Bounds on the strength of the ¹A₁ → ¹B₂ line of 2-aminoaniline

2-Aminoaniline, C₆H₈N₂, is the planar ring C(NH₂)–C(NH₂)–CH–CH–CH–CH, numbered 1 to 6 in that order, with N7 on C1 and N8 on C2. The ring atoms lie on a circle in the yz plane, with z pointing from its centre to the middle of C1–C2 and numbers increasing from +z towards +y, and outside bonds are radial (120° angles within substituents). Its bonds, and their symmetric copies, are C1–C2 = 1.43, C2–C3 = 1.40, C3–C4 = 1.40, C4–C5 = 1.39, C1–N7 = 1.39, N–H = 1.01 and C–H = 1.09 Å. Ĥ is the Coulomb Hamiltonian of 10 π electrons (48 more are frozen) in 8 orbitals: π₁² π₂² π₃² π₄² π₅² of Hartree–Fock (RHF) in cc-pVDZ, and the 3 virtual π combinations closest to the STO-3G space. Its rounded integrals define a finite-basis problem, not the continuum one. Energies are in mEh, with totals counted from E(RHF) = −340.774 Eh. The Fock levels are π₁ −542 (22% each on C1 and C2), π₂ −457 (39% each on N7 and N8), π₃ −424 (25% each on C4 and C5), π₄ −301 (32% each on C3 and C6), π₅ −252 (17% each on C1 and C2), π₆ 261 (31% each on C3 and C6), π₇ 276 (25% each on C4 and C5) and π₈ 488 (17% each on C1 and C2). Percentages are uncertified weights of orbitals on atoms and, below, of vectors in excitations i → a of the RHF determinant (only the largest are listed). The active orbitals are then relaxed to minimize the mean energy of the two states below (CASSCF), and keep their names.

ψ₀ is the lowest of 600 ¹A₁ states and ψ₁ the lowest of 576 ¹B₂ states (in C₂v), ω above it. Bound T = |⟨ψ₁|Σy|ψ₀⟩|, with the sum over electrons, in bohr, and this component's oscillator strength f = ⅔ωT² (ω in Eh), given sharp floors under the next level of each symmetry. The trial pairs φ₀, φ₁ start from the determinant with RHF's occupations and its best combination of single excitations (rank 0/1), and are improved by configuration interaction up to the given excitation ranks. Bounds are rounded outwards. Widths are taken from the printed bounds; other table entries, intermediate steps and diagnostics use unrounded values.

As an exception, the bounds on f come from the printed ones on T and ω. The sines s₀ and s₁ and the margin e are rounded up.

ψ₁ is 58% π₅ → π₇, 12% π₄ → π₆ and 5.2% π₅² → π₆ π₇. The second levels, rounded down and proved by untimed Cholesky factorizations, are β = 110 for ¹A₁ (50% π₅ → π₆) and 235 for ¹B₂ (35% π₄ → π₆). Filling the highest eigenvalues of y in these orbitals, 2.77, 2.67, 1.42, 1.28 and −1.28, with 10 electrons gives ‖Σy‖ ≤ 13.8.

A trial state with mean energy E and spread σ is within an angle tan θ ≤ σ/(β − E) of its target; call the resulting sines s₀ and s₁. Let t = |⟨φ₁|Σy|φ₀⟩|, and let Δ_j = √(‖Σy φ_j‖² − t²) be the size of whatever else the operator makes of φ_j. Splitting each ψ along and across its φ, Cauchy–Schwarz puts T within e = s₁Δ₀ + s₀Δ₁ + s₀s₁‖Σy‖ of t cos θ₀ cos θ₁.

At rank 4/5, tan θ₀ ≤ 9.335/(110 + 66.934) and tan θ₁ ≤ 3.286/(235 − 186.165), so s₀ = 0.0527 and s₁ = 0.0672. There t = 0.8265, Δ₀ = 2.20 (47% π₄ → π₆ and 19% π₅ → π₇) and Δ₁ = 2.55 (34% π₅² → π₇² and 8.4% π₂ → π₇). So e = 0.0672×2.20 + 0.0527×2.55 + 0.0527×0.0672×13.8 ≈ 0.332, and T lies between 0.9964×0.8265 − e and 0.8265 + e, in [0.49, 1.16]. Temple's corrections σ²/(β − E) are 0.493 and 0.221, which put ω in [252.87, 253.60] about E₁ − E₀ = 253.099.
trial pair | dimensions | ms | t | Δ₀ | Δ₁ | s₀ | s₁ | T | ω | f
rank 0/1 | 1/8 | 0.3 | 0.7617 | 2.85 | 2.80 | no bound, as E > β | – | – | – | –
rank 2/3 | 72/230 | 3 | 0.8378 | 2.29 | 2.58 | 0.389 | 0.751 | [0, 7.6] | [190, 282] | [0, 11]
rank 3/4 | 236/440 | 13 | 0.8432 | 2.25 | 2.55 | 0.353 | 0.365 | [0, 4.4] | [242, 275] | [0, 3.6]
rank 4/5 | 461/554 | 31 | 0.8265 | 2.20 | 2.55 | 0.0527 | 0.0672 | [0.49, 1.16] | [252.87, 253.60] | [0.04, 0.23]
rank 5/6 | 572/576 | 44 | 0.8265 | 2.20 | 2.55 | 0.0492 | <10⁻⁷ | [0.69, 0.96] | [253.10, 253.53] | [0.080, 0.156]

At rank 4/5, 45% of e comes from the upper state's angle alone; the upper state is 49 below its β, and the lower one 177. At rank 5/6, where one trial state is all but exact, T's interval, of first order in the errors, is 33% of its middle wide, while ω's, of second order, is 0.17%. This space has no diffuse or outer correlating orbitals, so the real line can lie far from the model's. The starting pair gives f = 0.0956, inside the enclosure.